Casimir inequalities for a spin-(1, ½, ½) Heisenberg strip with three sites, one triangle and one square per cell

Each cell n ∈ ℤ has spins aₙ, bₙ and cₙ of lengths 1, ½ and ½ (ħ = 1), and

H = Σₙ [aₙ·bₙ + bₙ·aₙ₊₁ + aₙ·cₙ + cₙ·aₙ₊₁ + bₙ·bₙ₊₁].

Bound the ground-state energy per cell, e, in exact rationals by adding angular momenta.

Bounds and percentage ranges are rounded outwards (lower ends down, upper ends up), but a fraction's decimal after ≈ is rounded to the nearest. The gap and percentages come from the printed bounds.

Averaged over n, let x = ⟨aₙ·bₙ + bₙ·aₙ₊₁⟩/2, y = ⟨aₙ·cₙ + cₙ·aₙ₊₁⟩/2 and z = ⟨bₙ·bₙ₊₁⟩, so that e = 2x + 2y + z. A block here is two groups of spins, with one coupling inside each and one between them. The pairs in a group of total length A add up to [A(A + 1) − Σs(s + 1)]/2, and groups of lengths A ≥ B have a scalar product in [−B(A + 1), AB]. A block's lowest level, averaged over its images under the lattice's symmetries, is a linear inequality on the means, and a linear program combines these.

Single bonds give x ≥ −1, y ≥ −1 and z ≥ −3/4, so e ≥ −2 − 2 − 3/4 = −19/4 = −4.75.

Blocks of three spins:
- b₁·(a₁ + a₂) ≥ −½×(2 + 1), so x ≥ −3/4 (the last optimum had −1).
- With b₁ + b₂ of length 0 or 1, a₂·(b₁ + b₂) + 2 b₁·b₂ is at least 0 − 3/2 = −3/2 or −2 + 1/2 = −3/2, so x + z ≥ −3/4 (was −7/4).
- c₁·(a₁ + a₂) ≥ −½×(2 + 1), so y ≥ −3/4 (was −1).
Then e = x + (x + z) + 2y ≥ −3/4 − 3/4 − 3/2 = −3. An optimal point is x = −3/4, y = −3/4, z = 0. Such blocks of four, five or six gain nothing in x, y and z alone.

Bring in the uncoupled p = ⟨bₙ·cₙ⟩ and q = ⟨bₙ·cₙ₊₁ + cₙ·bₙ₊₁⟩/2, which must cancel in the end:
- With b₁ + a₂ of length ½ or 3/2, 3 (b₁ + a₂)·(c₁ + b₂ + c₂) + 5 b₁·a₂ is at least −15/4 − 5 = −35/4 or −45/4 + 5/2 = −35/4, so 8x + 6y + 3z + 3p + 3q ≥ −35/4.
- With b₁ + b₂ of length 0 or 1, −2 c₁·(b₁ + b₂) + b₁·b₂ is at least 0 − 3/4 = −3/4 or −1 + 1/4 = −3/4, so z − 2p − 2q ≥ −3/4.
Then e = (2/9)x + (2/9)(8x + 6y + 3z + 3p + 3q) + (2/3)y + (1/3)(z − 2p − 2q) ≥ −1/6 − 35/18 − 1/2 − 1/4 = −103/36 ≈ −2.8611. An optimal point is x = −3/4, y = −3/4, z = 5/36, p = 1/4, q = 7/36.

Bring in the uncoupled r = ⟨cₙ·cₙ₊₁⟩, which must cancel in the end:
- With b₁ + c₁ + b₂ + c₂ of length 0, 1 or 2, 2 a₂·(b₁ + c₁ + b₂ + c₂) + b₁·c₁ + b₁·b₂ + b₁·c₂ + c₁·b₂ + c₁·c₂ + b₂·c₂ is at least 0 − 3/2 = −3/2, −4 − 1/2 = −9/2 or −6 + 3/2 = −9/2, so 4x + 4y + z + 2p + 2q + r ≥ −9/2.
- c₁·c₂ ≤ ½×½, so r ≤ 1/4.
Then e = (1/2)(4x + 4y + z + 2p + 2q + r) + (1/2)(z − 2p − 2q) − (1/2)r ≥ −9/4 − 3/8 − 1/8 = −11/4 = −2.75. An optimal point is x = −1/2, y = −3/4, z = −1/4, p = 1/6, q = 1/12, r = 1/4.

All two-group blocks of up to six among seven consecutive spins (ordered a₁, b₁, c₁, a₂, …), with 13 unknowns, stay at −11/4. The uncoupled p, q and r were picked with hindsight, by trying subsets of the means in this program's certificate.

From above, take products of blocks in which two groups at full length are coupled to their least total spin. The projection theorem gives the moments, and a bond between blocks has their product. Periods of 1, 2 and 3 cells were searched.
- Single spins, repeated every cell: point a₁ up and b₁, c₁ down. Then x = −1/2, y = −1/2 and z = 1/4, so e ≤ −7/4 = −1.75.
- Pairs: nothing lower was found.
- Up to five spins, repeated every three cells: couple a₁ + a₂ (spin 2) with b₁ + c₁ (spin 1) to total spin 1, pointing up, so that, for example, ⟨a₁·b₁⟩ = −3/4, ⟨aᶻ₁⟩ = 3/4 and ⟨bᶻ₁⟩ = −1/4; couple b₂ + c₂ + b₃ + c₃ (spin 2) with a₃ to total spin 1, pointing down, so that, for example, ⟨b₂·a₃⟩ = −3/4, ⟨bᶻ₂⟩ = −3/8 and ⟨aᶻ₃⟩ = 1/2. Then x = (−4×3/4 − 2×9/32)/6 = −19/32, y = (−4×3/4 − 2×9/32)/6 = −19/32 and z = (2×3/32 + 1/4)/3 = 7/48, so e ≤ −107/48 ≈ −2.2292.

Numerically, weighted clusters of 11 spins certify e ≥ −2.648 (0.2 s for the best cluster tried), and a matrix-product state of bond dimension 32 certifies e ≤ −2.630 (1 s). The gap between the rational bounds −11/4 and −107/48 is 0.521, about 20% of |e| ≈ 2.630. By the numerical bounds, the rational lower bound's own error is 19 to 24% of that gap.

The matrix-product state has x = −0.701, y = −0.691, z = 0.153, p = 0.248, q = 0.167 and r = 0.178 (uncertified). Its excess over −11/4 is the sum of each inequality's slack times its multiplier:

inequality | slack | multiplier | product
4x + 4y + z + 2p + 2q + r ≥ −9/2 | 0.093 | 1/2 | 0.047
z − 2p − 2q ≥ −3/4 | 0.073 | 1/2 | 0.037
r ≤ 1/4 | 0.072 | 1/2 | 0.036

These products, from the rounded means, add up to 0.120.

With coupling J on the z bonds, e = 2x + 2y + Jz. Keep to coupled pairs. Other blocks then matter too:
- b₂·(b₁ + b₃) ≥ −½×(1 + 1), so z ≥ −1/2.

J | optimal x, y, z | e ≥
0 to 2 | −3/4, −3/4, 0 | −3
2 to 4 | −1/4, −3/4, −1/2 | −2 − (1/2)J